3 particles with the logarithmic repulsion −ln r in a periodic 2D cell

3 identical classical particles lie in a periodic cell of area 3, which is a 60° rhombus. They and their images interact by v(r) = −ln r, in a uniform neutralizing background. Enclose e₀, the least value of the energy per particle e.

Bounds, including the one on the difference from the infinite crystal, are rounded outwards (lower ones down, upper ones up). Gaps come from the printed bounds.

The edges are 1.861, 1.861, and the wave exp(2πik·x) with indices (n₁ n₂) has k² = q/2.598, where q = n₁² + n₂² − n₁n₂. Take Ewald's split v = s + w with s = ½E₁(πr²), and let a hat denote the Fourier transform. Then e = b + ½ Σ s(r) + ½ Σ m ŵ(k). The first sum is over a particle's partners and images, averaged over particles, and the second over k ≠ 0, with m = |Σ exp(2πik·x)|²/9. The constant is b = [−ŝ(0) − w(0)]/2 = −0.6804863877. Both sums are nonnegative, so e₀ ≥ −0.6805.

A Bravais lattice fits if its reciprocal basis has integer indices with determinant ±3. The best found are:
basis | q | first three r (partners) | ½ Σ s | ½ Σ m ŵ | e, at most
(1 2) (1 −1) | 3, 3 | 1.075 (6), 1.861 (6), 2.149 (6) | 0.0089343196 | 0.0109933539 | −0.660558714
(1 0) (1 3) | 1, 7 | 0.62 (2), 1.241 (2), 1.641 (4) | 0.079 | 0.124 | −0.477
None of 302 numerical descents beats the first.

Following Delsarte and Yudin, move a function g(x) = Σ g_k cos(2πk·x)/3 from the first sum to the second. Both stay nonnegative if g lies below s summed over images and g_k ≥ −ŵ(k), and the bound rises by [g₀ − g(0)]/2. Linear programs find g, and Taylor bounds on boxes prove the inequality. Gaps are relative to the 0.0199 between b and the upper bound. Unused waves have g_k = 0, so their ½ Σ m ŵ is dropped, which is listed for the best trial on the same scale. The relaxed (dual) optimum can give an unused wave an impossible m ≤ −0.002, and the first with k² < 5.5 is named.
q up to | waves | lower bound | gap | dropped | violated | seconds
1 | 6 | −0.6716 | 55% | 55% | – | 0.04
4 | 18 | −0.66056137 | 0.013% | under 0.1% | – | 0.04 (second of two passes)
7 | 30 | no gain | – | under 0.1% | – | 0.04
13 | 54 | −0.660558722 | 4.0×10⁻⁵% | under 0.1% | – | 0.04 (second of two passes)
So −0.660558722 ≤ e₀ ≤ −0.660558714. The smallest gaps also reflect the solver's tolerance, which tightens from row to row.

The waves of the best certificate, with m averaged over those related by symmetry (uncertified; 0 means zero within the solvers' tolerance):
indices | number | q | k | ŵ | ŵ + g_k | m, relaxed | m, trial
(1 1) | 6 | 1 | 0.620 | 0.123 | 0.0013 | 0 | 0
(2 1) | 6 | 3 | 1.075 | 0.00366 | 0 | 1 | 1
(2 2) | 6 | 4 | 1.241 | 0.000820 | 0.00028 | 0 | 0
(3 2) | 12 | 7 | 1.641 | 1.25×10⁻⁵ | 0.00011 | 0 | 0
(3 3) | 6 | 9 | 1.861 | 8.63×10⁻⁷ | 0 | 1 | 1
(4 2) | 6 | 12 | 2.149 | 1.72×10⁻⁸ | 0 | 1 | 1
(4 3) | 12 | 13 | 2.237 | 4.74×10⁻⁹ | 7.8×10⁻⁵ | 0 | 0

The infinite triangular crystal has e = −0.6605587142. The trial matches that, and nothing in this cell is more than 7.8×10⁻⁹ lower.